The saturation field of the spin-3/2 Heisenberg bond-alternating chain with single-ion anisotropy

Each cell n ∈ ℤ has spins aₙ and bₙ of length 3/2 (ħ = 1), and

H = H₀ − h Sᶻ_total, with H₀ = Σₙ [aₙ·bₙ + 0.5 bₙ·aₙ₊₁ − (aᶻₙ)² − (bᶻₙ)²].

Bracket h_sat, the least h at which the polarized state is a ground state.

Bounds and percentage ranges are rounded outwards (lower ends down, upper ends up). Excesses come from the printed numbers.

The polarized state has ⟨H₀⟩ = 9/4 + 0.5 × 9/4 − 2 × 9/4 = −1.125 per cell. A magnon (one spin lowered by a step) of momentum k costs an eigenvalue of h + T, where the Hermitian matrix T has

T_aa = −0.25, T_bb = −0.25, T_ab = 1.5 + 0.75 e^(−ik).

With u = cos k, det(h + T) = h² − 0.5h − 2.25u − 2.75. This is (h + 2)(h − 2.5) at k = 0 and (h − 1)(h + 0.5) at k = π. Over all k, the largest root in h occurs at k = 0. Below it a magnon lowers the energy, so h_sat ≥ h₁ = 2.5, where det(h + T) = −2.25(u − 1).

For each spin let ν = s − Sᶻ and β = S⁺/√(2s). Then, summing the quadratic form over sites, H = const + β†(h + T)β + V, with

V = Σₙ [ν(aₙ)ν(bₙ) + 0.5 ν(bₙ)ν(aₙ₊₁) + (h − 3.25) ν(aₙ)(ν(aₙ) − 1)/3 + (h − 3.25) ν(bₙ)(ν(bₙ) − 1)/3].

At h = 2.5, with |A|² = A†A, β†(h + T)β = Σₙ [(1/2) |a⁺ₙ + b⁺ₙ|² + (1/4) |b⁺ₙ + a⁺ₙ₊₁|²]. Magnons attract through ν(aₙ)(ν(aₙ) − 1) and ν(bₙ)(ν(bₙ) − 1), so h₁ might not suffice.

N magnons that change H₀ by E prove h_sat ≥ −E/N. A site named twice is lowered twice. Each row below limits the span from the first magnon to the last, in sites ordered a₁, b₁, a₂, …, which cramps the larger N.

N | greatest span | states | momentum | mean span | h_sat ≥ | above h₁?
2 | 48 | 98 | 0 | 21.7 | 2.4966 | no
3 | 24 | 650 | 0 | 0.9 | 2.5133 | yes
4 | 12 | 908 | 0 | 6.2 | 2.4954 | no
5 | 8 | 956 | 0 | 5.2 | 2.4405 | no
6 | 6 | 784 | 0 | 4.0 | 2.4842 | no

The three magnons favour a₁a₁a₁ (33%), b₁b₁b₁ (33%) and a₁a₁b₁ (4.7%), with the rest spread over other configurations.

From above, H is the sum of the translates of

K = a₁·b₁ + (1/2) b₁·a₂ − (1/2) [(aᶻ₁)² + (aᶻ₂)²] − (bᶻ₁)² − h[(1/2) (aᶻ₁ + aᶻ₂) + bᶻ₁],

whose polarized state lies below all its states with 1, 2, 3 and 4 magnons beyond h ≈ 2.921, 2.913, 3.277 and 2.428 respectively (no larger number needs more than the highest of these), so h_sat ≤ 3.277. Longer runs of sites, and added terms that cancel between translates, give these upper bounds:

best cluster tried of each length | equal shares | best terms added | excess over 2.5133 | time
a₁b₁a₂ | 3.277 | 2.563 | 2.0% | 0.1 s
a₁…b₂ | 3.310 | 2.547 | 1.3% | 0.2 s
a₁…a₃ | 3.623 | 2.537 | 0.94% | 1 s

So 2.5133 ≤ h_sat ≤ 2.537, which exceeds h₁ by 0.53 to 1.48%. The lower bound comes from the row with N = 3 and greatest span 24, and the upper from the row a₁…a₃, by separate certificates that are not printed.

With coupling g on (aᶻₙ)² + (bᶻₙ)², and 2, 3 and 4 magnons kept within spans of only 32, 16 and 10 sites, which can understate or hide their binding:

g | h₁ | reached at | from 2 to 4 magnons | best upper bound on a₁…a₃
−0.25 | 4 | k = 0 | not needed | 4.0001
−0.5 | 3.5 | k = 0 | not needed | 3.5001
−1.5 | 1.5 | k = 0 | 2.4080 (N = 3) | 2.4104
−2 | 0.5 | k = 0 | 2.3674 (N = 3) | 2.3680